Contact forces on a line: energy bounds for AAABC with masses 2 : 1 : 2

Particles on a continuous line, at zero total momentum, have H = Σpᵢ²/2mᵢ − Σgᵢⱼ δ(xᵢ − xⱼ), with ħ = 1, masses m_A = 2, m_B = 1 and m_C = 2, and couplings g_AA = 3, g_AB = 2, g_AC = 1 and g_BC = 1. Like particles are bosons. Bound the bottom E of the spectrum of AAABC, and test its stability.

Bounds given as decimals are rounded outwards (lower ones down, upper ones up), and decimal values of ε down. Percentages come from the printed numbers.

Pairs. If the kinetic energy is shared out as Σaᵢⱼpᵢⱼ², with pᵢⱼ conjugate to xᵢ − xⱼ, each attractive pair contributes at least −g²/4a. With μ the reduced mass, the naive a = 1/(8μ) drops the pairs' overall motion, and Hall and Post's a = (mᵢ + mⱼ)/(2μΣm) does not. Their optimized version also mixes spectators' momenta into each pᵢⱼ (particles are numbered alphabetically). Percentages are gaps to the best upper bound, relative to its size.
The attractive pairs AA, AB, AC and BC get a = (1/8, 3/16, 1/8, 3/16) and E ≥ 3 × (−18) + 3 × (−16/3) + 3 × (−2) − 4/3 = −232/3 (127%), or a = (2/9, 1/4, 2/9, 1/4) and E ≥ 3 × (−81/8) + 3 × (−4) + 3 × (−9/8) − 1 = −187/4 (37%). With p₁₂ = (p₁ − p₂)/2, p₁₄ = (p₁ − p₄)/2 + (7/30)(p₂ + p₃) + (1/5)p₅, p₁₅ = (p₁ − p₅)/2 + (7/30)(p₂ + p₃) + (1/5)p₄ and p₄₅ = (p₄ − p₅)/2, the shares can be a = (0.29494, 0.26544, 0.13939, 0.15487), rounded down, and E ≥ −41.19 (21%).

Orderings. Cut space into the orderings of the particles, and split each contact's g into shares y and y′ for the two orderings that meet there. In one ordering, give the particles numbers u that step up by y from left to right. Completing the squares |∂ᵢΨ + 2mᵢuᵢΨ|², with Σmu shifted to 0, absorbs those shares and leaves the energy ε = −2[Σmu² − (Σmu)²/Σm], so E ≥ min ε. One choice is y = g/2. Another is Barta's, 2mᵢuᵢ = −∂ᵢ ln ψ for ψ = exp(−Σκᵢⱼ|xᵢ − xⱼ|) with κ = μg, and then ε is ψ's local energy. Mirror images are counted together.
Here κ = 3 (AA), 4/3 (AB), 1 (AC) and 2/3 (BC).
ordering | ε for y = g/2 | 2mu from ψ | its ε
AAABC | −454/9 | −25/3, −7/3, 11/3, 10/3, 11/3 | −31
AAACB | −334/9 | −25/3, −7/3, 11/3, 7/3, 14/3 | −103/3
AABAC | −370/9 | −25/3, −7/3, 2/3, 19/3, 11/3 | −97/3
AABCA | −274/9 | −25/3, −7/3, 2/3, 5/3, 25/3 | −37
AACAB | −190/9 | −25/3, −7/3, 1/3, 17/3, 14/3 | −113/3
AACBA | −26 | −25/3, −7/3, 1/3, 2, 25/3 | −343/9
ABAAC | −379/9 | −25/3, −2, 1/3, 19/3, 11/3 | −295/9
ABACA | −199/9 | −25/3, −2, 1/3, 5/3, 25/3 | −337/9
ACAAB | −226/9 | −25/3, −5/3, −1/3, 17/3, 14/3 | −37
BAAAC | −46 | −14/3, −17/3, 1/3, 19/3, 11/3 | −97/3
Halving is limited by AAABC, where u = (0, 3/2, 3, 4, 9/2) and E ≥ −2[79 − 22²/9] = −454/9 (48%). Barta's choice is limited by AACBA, and gives E ≥ −343/9 (12%).

Best shares. Maximizing min ε, with y + y′ ≥ g at each contact, is a convex problem, whose solution is rounded here. The last column compares its multipliers with the orderings' probabilities in the best one-term trial state, each rounded so that they add up to 1.
ordering | y | ε | probability
AAABC | 1.5, 1.5, 0.826, −0.503 | −34.19 | 0.125 / 0.130
AAACB | 1.5, 1.5, −0.187, 1.503 | −34.18 | 0.131 / 0.122
AABAC | 1.5, 0.962, 1.174, −0.372 | −34.17 | 0.095 / 0.098
AABCA | 1.5, 0.932, 0.162, 1.372 | −34.18 | 0.056 / 0.051
AACAB | 1.5, 0.621, 1.187, 0.959 | −34.18 | 0.098 / 0.091
AACBA | 1.5, 0.586, 0.838, 1.041 | −34.19 | 0.056 / 0.051
ABAAC | 1.094, 1.038, 1.5, −0.4 | −34.18 | 0.100 / 0.107
ABACA | 1.067, 1.068, 0.414, 1.4 | −34.19 | 0.058 / 0.056
ACAAB | 1.426, 0.379, 1.5, 0.933 | −34.20 | 0.102 / 0.100
BAAAC | 0.906, 1.5, 1.5, −0.426 | −34.18 | 0.179 / 0.194
So E ≥ −34.20, and with six decimals in y, E ≥ −34.180 (0.17%, 0.09 s).

Upper bounds. The state exp(−Σ c × gap between neighbours) is continuous if each rate c depends only on the two groups that the gap separates, and an ordering then has weight Π1/c, as does its mirror image.
Barta's ψ has c = 25/3 (A|AABC), 14/3 (B|AAAC), 11/3 (C|AAAB), 32/3 (AA|ABC), 31/3 (AB|AAC), 10 (AC|AAB) and 7 (BC|AAA), and the weighted mean of its ε gives E ≤ −33.99. Rates (8.3, 4.6, 4.3, 11, 10, 10, 7.5) give −34.041, and a sum of six such terms gives −34.123 (5.7 s).

Result. The same method bounds the fragments, whose energies are the break-up thresholds. For the whole cluster, −34.180 ≤ E ≤ −34.123. The thresholds obey E(AAAB) ≥ −27.651, E(AAAC) ≥ −22.320, E(AAA) + E(BC) ≥ −18.334 and E(AABC) ≥ −12.567, and the rest are no lower than the last, so AAABC is stable by at least 6.4.